Quenched free energy of a disordered Blume–Capel chain

An infinite chain has spins σ = 0, ±1. A step adds a spin, with weight x^(1 + σσ′) for its bond, times u if it is ±1 or v if it is 0. Steps are independently of type A with x = 2 or B with x = 3, equally likely, and u = 1 and v = 1 throughout. Bound γ = lim ⟨ln Z⟩/N = −βf per step.

Bounds are rounded outwards (lower ones down, upper ones up), as are the least and greatest ratios below. Gaps come from the printed numbers.

The state is the last spin, ±1 or 0. From the old state (row) to the new (column), the transfer matrices are A = [5 2; 4 2] and B = [10 3; 6 3].

By Jensen, averaging Z itself bounds γ from above: (1/2)A + (1/2)B = [15 5; 10 5]/2 has the characteristic polynomial 4λ² − 40λ + 25 and top eigenvalue (10 + 5√3)/2 ≈ 9.3301, so γ ≤ 2.2333. Multiplying each type's matrix by some c > 0 only adds ⟨ln c⟩ to γ, but can improve this annealed bound (Morita). Annealing shifts the types' frequencies to 0.358 and 0.642, and c = (7, 4) counters that. It gives [75 26; 52 26]/2, with eigenvalue (101 + √7809)/4 ≈ 47.3421, and subtracting (1/2) ln 7 + (1/2) ln 4 leaves γ ≤ 2.1913. Such weights on runs of 2, 3 and 4 steps give 2.1912304, 2.1912304 and 2.1912304. From below, ln Z is convex in the entries' logarithms, so each entry may be replaced by its geometric mean: [7.0711 2.4495; 4.8990 2.4495] has eigenvalue 8.9244, and γ ≥ 2.1887.

End the product of matrices with the column e = (3, 2), which doesn't change γ. A step M after the k steps W multiplies Z by a weighted mean of the ratios of WMe's components to We's, whatever came earlier. So the mean logarithms of the least and greatest ratio bound γ.
k = 0: Ae = (19, 16): 19/3 to 8; Be = (36, 24): 12. So (1/2) ln(19/3) + (1/2) ln 12 ≤ γ ≤ (1/2) ln 8 + (1/2) ln 12, or 2.165 ≤ γ ≤ 2.283.
k = 1: AAe = (127, 108): 127/19 to 27/4; ABe = (228, 192): 12; BAe = (238, 162): 119/18 to 27/4; BBe = (432, 288): 12. So (1/4) ln(127/19) + (1/2) ln 12 + (1/4) ln(119/18) ≤ γ ≤ (1/2) ln(27/4) + (1/2) ln 12, or 2.1895 ≤ γ ≤ 2.1973.
k = 2: AAAe = (851, 724): 851/127 to 181/27; AABe = (1524, 1296): 12; ABAe = (1514, 1276): 757/114 to 319/48; ABBe = (2736, 2304): 12; BAAe = (1594, 1086): 797/119 to 181/27; BABe = (2856, 1944): 12; BBAe = (2866, 1914): 6.634 to 319/48; BBBe = (5184, 3456): 12. The unrounded ratios give 2.19112 ≤ γ ≤ 2.19162.
k = 3: AAAAe = (5703, 4852): 6.701 to 6.702; AAABe = (10212, 8688): 12; AABAe = (10122, 8608): 6.641 to 538/81; AABBe = (18288, 15552): 12; ABAAe = (10142, 8548): 6.698 to 6.700; ABABe = (18168, 15312): 12; ABBAe = (18158, 15292): 6.636 to 6.638; ABBBe = (32832, 27648): 12; BAAAe = (10682, 7278): 6.701 to 6.702; BAABe = (19128, 13032): 12; BABAe = (18968, 12912): 6.641 to 538/81; BABBe = (34272, 23328): 12; BBAAe = (19198, 12822): 6.698 to 6.700; BBABe = (34392, 22968): 12; BBBAe = (34402, 22938): 6.636 to 6.638; BBBBe = (62208, 41472): 12. The unrounded ratios give 2.191223 ≤ γ ≤ 2.191256.

Gaps are relative to the plain annealed bound's excess over the last row's midpoint, 0.0421.
k | sequences | γ ≥ | γ ≤ | gap | time
3 | 16 | 2.191223 | 2.191256 | 0.078% | <0.01 s
4 | 32 | 2.1912299 | 2.1912320 | 0.0050% | <0.01 s
5 | 64 | 2.19123035 | 2.19123049 | 0.00033% | <0.01 s

The periodic chain AB = [62 21; 52 18] grows at 2.1891 per step, below γ. Long pure stretches, with eigenvalues (7 + √41)/2 and 12, give 2.1936, above γ.